The order of the low levels of BLiH⁷⁺ (line with spacings R and 2R, R = 0.8 bohr)

Two electrons move in the continuum around fixed nuclei: H, B and Li lie on a line in that order, with spacings R and 2R, where R = 0.8. In atomic units Ĥ = h₁ + h₂ + 1/r₁₂, with h = −∇²/2 − 1/r_H − 5/r_B − 3/r_Li. Energies omit the nuclear repulsion, 5/0.8 + 15/1.6 + 3/2.4 = 16.875. The point group is C∞v, of whose rotations about the z axis only multiples of 45° are used to sort the states. Levels are numbered 1¹Σ⁺, 2¹Σ⁺, … in each sector. How much of their order can be proved?

Bounds are rounded outwards (lower ones down, upper ones up). Gaps come from the printed numbers.

The states of h below −2.61 are counted by the eigenvalues above 1 of its Birman–Schwinger kernel. Expanding that in 1518 Sturmians, with a bound on the rest, shows that eigenvalue number 19 is at most 0.96, so there are only 18: 8×σ + 4×π + δ. Gaussian orbitals |i⟩ approximate those, and 2×π + 5×σ more allow for correlation. Bounds on their residuals prove h ≥ Σ eᵢ|i⟩⟨i| − 2.61(1 − P), where P projects on all 27. These are the main ones used below, with their radius about the centre of charge, their mean inverse distance from each kind of centre (which shows where they sit) and their e:

orbital | √⟨r²⟩ | ⟨1/r_H⟩ | ⟨1/r_B⟩ | ⟨1/r_Li⟩ | e
1σ | 0.565 | 1.26 | 5.00 | 0.62 | −15.630
2σ | 1.17 | 0.46 | 0.73 | 2.81 | −8.189
3σ | 1.21 | 1.79 | 1.41 | 0.69 | −6.238
1π | 1.05 | 0.91 | 1.35 | 0.62 | −5.807
4σ | 1.2 | 0.78 | 1.39 | 1.01 | −5.619
2π | 1.5 | 0.60 | 0.74 | 0.89 | −4.083
5σ | 1.8 | 0.63 | 0.66 | 0.76 | −3.722
1δ | 1.7 | 0.59 | 0.71 | 0.53 | −3.381

Without repulsion a configuration has its bare energy, the sum of its e. A state with an electron outside P is only known to lie above −15.630 − 2.61 = −18.240, a ceiling on every bound from these orbitals. Bazley's projection restores part of the repulsion: by Cauchy–Schwarz, 1/r₁₂ is at least the operator that is (Q r₁₂ Q)⁻¹ on a set Q of configurations and 0 elsewhere, so that replacement lowers every level. Here Q holds all 729 products, and the true Ĥ in the same space gives upper bounds (14 s). Each gap is relative to the level's distance below the one-electron ion at −15.627.

level | leading configuration (uncertified) | its bare energy | lower | upper | gap
1¹Σ⁺ | (1σ)² 99% | −15.630 − 15.630 = −31.260 | −28.576 | −28.269 | 2.4%
1³Σ⁺ | 1σ 2σ over 99% | −15.630 − 8.189 = −23.819 | −23.134 | −23.126 | 0.11%
2¹Σ⁺ | 1σ 2σ 99% | −15.630 − 8.189 = −23.819 | −23.120 | −23.110 | 0.13%
2³Σ⁺ | 1σ 3σ 98% | −15.630 − 6.238 = −21.868 | −20.712 | −20.680 | 0.63%
3¹Σ⁺ | 1σ 3σ 97% | −15.630 − 6.238 = −21.868 | −20.570 | −20.493 | 1.6%
1³Π | 1σ 1π 97% | −15.630 − 5.807 = −21.437 | −20.323 | −20.287 | 0.77%
3³Σ⁺ | 1σ 4σ 98% | −15.630 − 5.619 = −21.249 | −20.279 | −20.253 | 0.56%
1¹Π | 1σ 1π 94% | −15.630 − 5.807 = −21.437 | −20.228 | −20.154 | 1.6%
4¹Σ⁺ | 1σ 4σ 95% | −15.630 − 5.619 = −21.249 | −20.118 | −20.020 | 2.2%
2³Π | 1σ 2π 97% | −15.630 − 4.083 = −19.713 | −19.035 | −18.998 | 1.1%
2¹Π | 1σ 2π 95% | −15.630 − 4.083 = −19.713 | −19.016 | −18.965 | 1.5%
4³Σ⁺ | 1σ 5σ 92% | −15.630 − 3.722 = −19.352 | −18.779 | −18.758 | 0.67%
5¹Σ⁺ | 1σ 5σ 90% | −15.630 − 3.722 = −19.352 | −18.771 | −18.745 | 0.83%
1³Δ | 1σ 1δ over 99% | −15.630 − 3.381 = −19.011 | −18.399 | −18.301 | 3.7%
1¹Δ | 1σ 1δ over 99% | −15.630 − 3.381 = −19.011 | −18.398 | −18.296 | 3.8%

The same calculation puts every other level at −18.240 or above, so exactly 5·1 + 3·2 + 4·3 + 3·6 = 41 states lie lower, counting each level's spin and spatial degeneracy. The proved order is 1¹Σ⁺ < 1³Σ⁺ < 2¹Σ⁺ < 2³Σ⁺ < 3¹Σ⁺ < 1³Π < 3³Σ⁺ < 1¹Π < 4¹Σ⁺ < {2³Π, 2¹Π} < {4³Σ⁺, 5¹Σ⁺} < {1³Δ, 1¹Δ}, with overlapping enclosures in braces. Repulsion puts 3³Σ⁺ below 1¹Π, although 1σ 4σ starts 0.188 above 1σ 1π.

Separate Temple–Lehmann bounds with correlated Gaussians narrow 1¹Σ⁺ to [−28.2845053, −28.2844387], 1³Σ⁺ to [−23.127398, −23.127267], 2¹Σ⁺ to [−23.1125, −23.1107], 3¹Σ⁺ to [−20.5110, −20.5047], 1³Π to [−20.29436, −20.29320] and 4¹Σ⁺ to [−20.0487, −20.0417].

Where one configuration makes up at least half of both a triplet and a singlet of the same symmetry, the best of these enclosures test Hund's rule. The means are those of the pure configuration in each spin:

configuration | levels | ⟨r₁₂⟩ | ⟨1/r₁₂⟩ | singlet − triplet | lower level
1σ 2σ | 1³Σ⁺, 2¹Σ⁺ | 1.55, 1.55 | 0.704, 0.730 | [0.014767, 0.016698] | triplet
1σ 3σ | 2³Σ⁺, 3¹Σ⁺ | 0.992, 0.927 | 1.22, 1.46 | [0.1690, 0.2073] | triplet
1σ 1π | 1³Π, 1¹Π | 0.997, 0.936 | 1.21, 1.41 | [0.06520, 0.14036] | triplet
1σ 4σ | 3³Σ⁺, 4¹Σ⁺ | 1.18, 1.16 | 1.02, 1.28 | [0.2043, 0.2373] | triplet
1σ 2π | 2³Π, 2¹Π | 1.65, 1.64 | 0.715, 0.743 | [−0.018, 0.070] | undecided
1σ 5σ | 4³Σ⁺, 5¹Σ⁺ | 1.90, 1.90 | 0.644, 0.661 | [−0.013, 0.034] | undecided
1σ 1δ | 1³Δ, 1¹Δ | 1.64, 1.64 | 0.705, 0.712 | [−0.097, 0.103] | undecided